Bose–Hubbard model on the cross-linked ladder at fixed chemical potential: moment bootstrap

Each site of the infinite cross-linked ladder (two legs, with both diagonals in every square) holds any number of bosons, n = b†b. A site has 2 leg bonds, 1 rung bond and 2 diagonal bonds.
H = −Σ_leg (b_i†b_j + h.c.) − Σ_rung (b_i†b_j + h.c.) − ¼ Σ_diagonal (b_i†b_j + h.c.) + 8 Σ n_i(n_i − 1).
Bound e, the lowest energy per site over all particle numbers.

Bounds and proved ranges are rounded outwards (lower ends down, upper ends up). Gaps come from the rounded bounds.

For a first lower bound, dropping (b_i − b_j)†(b_i − b_j) ≥ 0 from every bond leaves 8n(n − 1) − (7/2)n on each site. For n = 0, 1, 2, … this convex function starts 0, −7/2, 9, 75/2, so e ≥ −7/2.

Trial states give the upper bounds −1.099 from a mean-field product with ⟨n⟩ = 0.58 and |⟨b⟩| = 0.62; −1.164 from a product of clusters of 4 sites; −1.194, −1.224, −1.230 and −1.231 from matrix-product states of bond dimension 2, 4, 8 and 12.

The bootstrap works with the moments of a large periodic lattice's ground state, which stays a ground state when averaged over the space group, complex conjugation and the global phase. Let 1 be a neighbour of site 0 across a leg bond, 2 be a neighbour across a rung bond and 3 be a neighbour across a diagonal bond, and average over the choices. Then
e = 8⟨b†²b²⟩ − 2⟨b₀†b₁⟩ − ⟨b₀†b₂⟩ − ½⟨b₀†b₃⟩.
Minimizing this under constraints that the ground state obeys gives a lower bound. For any operators O, the matrix ⟨O†O′⟩ is positive (positivity), and ⟨[H, O]⟩ = 0 (stationarity). As no O can lower the energy, the matrix G(O, O′) = ½⟨O†[H, O′] + O′†[H, O]⟩ is positive too (stability). For example,
G(b, b) = −16⟨b†²b²⟩ + 2⟨b₀†b₁⟩ + ⟨b₀†b₂⟩ + ½⟨b₀†b₃⟩
G(b†, b†) = 32⟨n⟩ + 16⟨b†²b²⟩ − 2⟨b₀†b₁⟩ − ⟨b₀†b₂⟩ − ½⟨b₀†b₃⟩
G(n, n) = 2⟨b₀†b₁⟩ + ⟨b₀†b₂⟩ + ½⟨b₀†b₃⟩
G(b², b²) = −16⟨b†²b²⟩ − 32⟨b†³b³⟩ + 4⟨b₀†²b₀b₁⟩ + 2⟨b₀†²b₀b₂⟩ + ⟨b₀†²b₀b₃⟩
G(b†b², b†b²) = −16⟨b†²b²⟩ − 48⟨b†³b³⟩ − 16⟨b†⁴b⁴⟩ + 4⟨b₀†²b₀b₁⟩ + 2⟨b₀†²b₀b₂⟩ + ⟨b₀†²b₀b₃⟩ + 2⟨b₀†³b₀²b₁⟩ + ⟨b₀†³b₀²b₂⟩ + ½⟨b₀†³b₀²b₃⟩
G(b†², b†²) = 32 + 256⟨n⟩ + 208⟨b†²b²⟩ + 32⟨b†³b³⟩ − 8⟨b₀†b₁⟩ − 4⟨b₀†b₂⟩ − 2⟨b₀†b₃⟩ − 4⟨b₀†²b₀b₁⟩ − 2⟨b₀†²b₀b₂⟩ − ⟨b₀†²b₀b₃⟩
G(b, b†b²) = −16⟨b†²b²⟩ − 16⟨b†³b³⟩ + 2⟨b₀†²b₀b₁⟩ + ⟨b₀†²b₀b₂⟩ + ½⟨b₀†²b₀b₃⟩

The first rung is positivity for the operators 1, b₀², b₀³, and b, b† and n on site 0 and its 5 neighbours. Later rungs add stationarity and stability, which grow with the moments in use, and these groups of operators with their adjoints (not counting any that the first rung has):
hops (10 operators): b_i†b_j, n_j on bonds at site 0
far (48 operators): b within seven steps
cubics (52 operators): b_i, n_i b_i, n_i b_j, b_i†b_j² on the hops' bonds
pairs (21 operators): b_i², b_i b_j there
quartics (31 operators): b_i†²b_i², b_i†²b_i b_j, n_i n_j there
integers: ⟨O†(n₀ − m)(n₀ − m − 1)O′⟩ is positive, for m = 0…3 and O of degree 2 or less
Each dual certificate is checked in interval arithmetic. Its residual is controlled by a priori bounds ⟨b†ᵏbᵏ⟩ ≤ 1.3, 0.27, 0.14, 0.067, … for k = 1, 2, …, which follow from G(bᵏ, bᵏ) ≥ 0.

Each row keeps the earlier constraints. Where there was a choice, the first column shows the gap that each candidate would leave, and the best was taken. Gaps to −1.231 are relative to the size of the best trial state's hopping energy, which is 1.49.
gap if added | added | moments | largest matrix | e ≥ | gap | seconds (other candidates excluded)
– | first rung | 13 | 7 | −3.501 | 152% | 0.03
– | stationarity and stability | 20 | 7 | −3.501 | 152% | 0.02
hops 51%, far 152%, cubics 10%, pairs 152%, quartics 152%, integers 151%* | cubics | 134 | 32 | −1.383 | 10% | 0.09
hops 10%, far 8.0%, pairs 9.1%, quartics 10%, integers 8.5% | far | 302 | 56 | −1.350 | 8.0% | 0.3
hops 8.0%, pairs 7.2%, quartics 7.9%, integers 6.0% | integers | 551 | 56 | −1.320 | 6.0% | 1
hops 5.9%, pairs 5.7%, quartics 5.9% | pairs | 592 | 56 | −1.316 | 5.7% | 2
hops 5.7%, quartics 5.6% | quartics | 654 | 56 | −1.315 | 5.6% | 2
– | hops | 1522 | 56 | −1.307 | 5.1% | 13
The last rung has 225 stationarity equations. Its gap is 23% without stability, 7.0% without cubics, 6.8% without far, 5.7% without quartics, 5.6% without hops, 5.5% without integers and still 5.1% without pairs or without stationarity. An asterisk means that the solver stalled short of the optimum, and the entry is the best that was certified with those constraints or some of them.

Some optimal moments of the first and last rungs follow. They are uncertified, and quantities at an optimum use their unrounded values. Extremizing a moment on the last rung, with the energy held below the best trial state's, proves a range for it. A dash marks a first-rung moment that isn't in e, or a range that wasn't calculated.
moment | first rung | last rung | proved range
⟨n⟩ | 1.00 | 0.62 | 0.52 to 0.74
⟨b†²b²⟩ | 0.000 | 0.032 | 0.018 to 0.047
⟨b₀†b₁⟩ | 1.00 | 0.45 | 0.37 to 0.49
⟨b₀†b₂⟩ | 1.000 | 0.455 | –
⟨b₀†b₃⟩ | 1.000 | 0.415 | –
⟨n₀n₁⟩ | – | 0.326 | –
⟨b†³b³⟩ | – | 0.001 | –
At the last optimum, G(b, b†b²)² ≤ G(b, b) G(b†b², b†b²) reads 0.206² ≤ 1.05 × 0.106. The density is strictly between 0 and 1, which excludes a Mott insulator of integer filling. In all, −1.307 ≤ e ≤ −1.231. Fitted to the last rung's moments, the operator A ≈ b₀ + 2.84n₀b₀ − 0.32 Σ_leg b_j − 0.6 Σ_rung b_j − 0.0004 Σ_diagonal b_j − 0.008n₀ Σ_leg b_j − 0.0036n₀ Σ_rung b_j + 0.03n₀ Σ_diagonal b_j − 0.19 Σ_leg n_j b_j − 1.1 Σ_rung n_j b_j − 0.12 Σ_diagonal n_j b_j has ⟨A†A⟩ = 0.00059 before rounding, against 0.62 for its first term alone, so its square is a nearly tight constraint.

With stationarity, stability, cubics, far and integers added, at other chemical potentials:
coefficient of Σ n | e ≥ | trial state's e | ⟨n⟩
−4 | −4.62 | −4.50 | 0.85 to 1.04
−8 | −8.71 | −8.50 | 0.97 to 1.17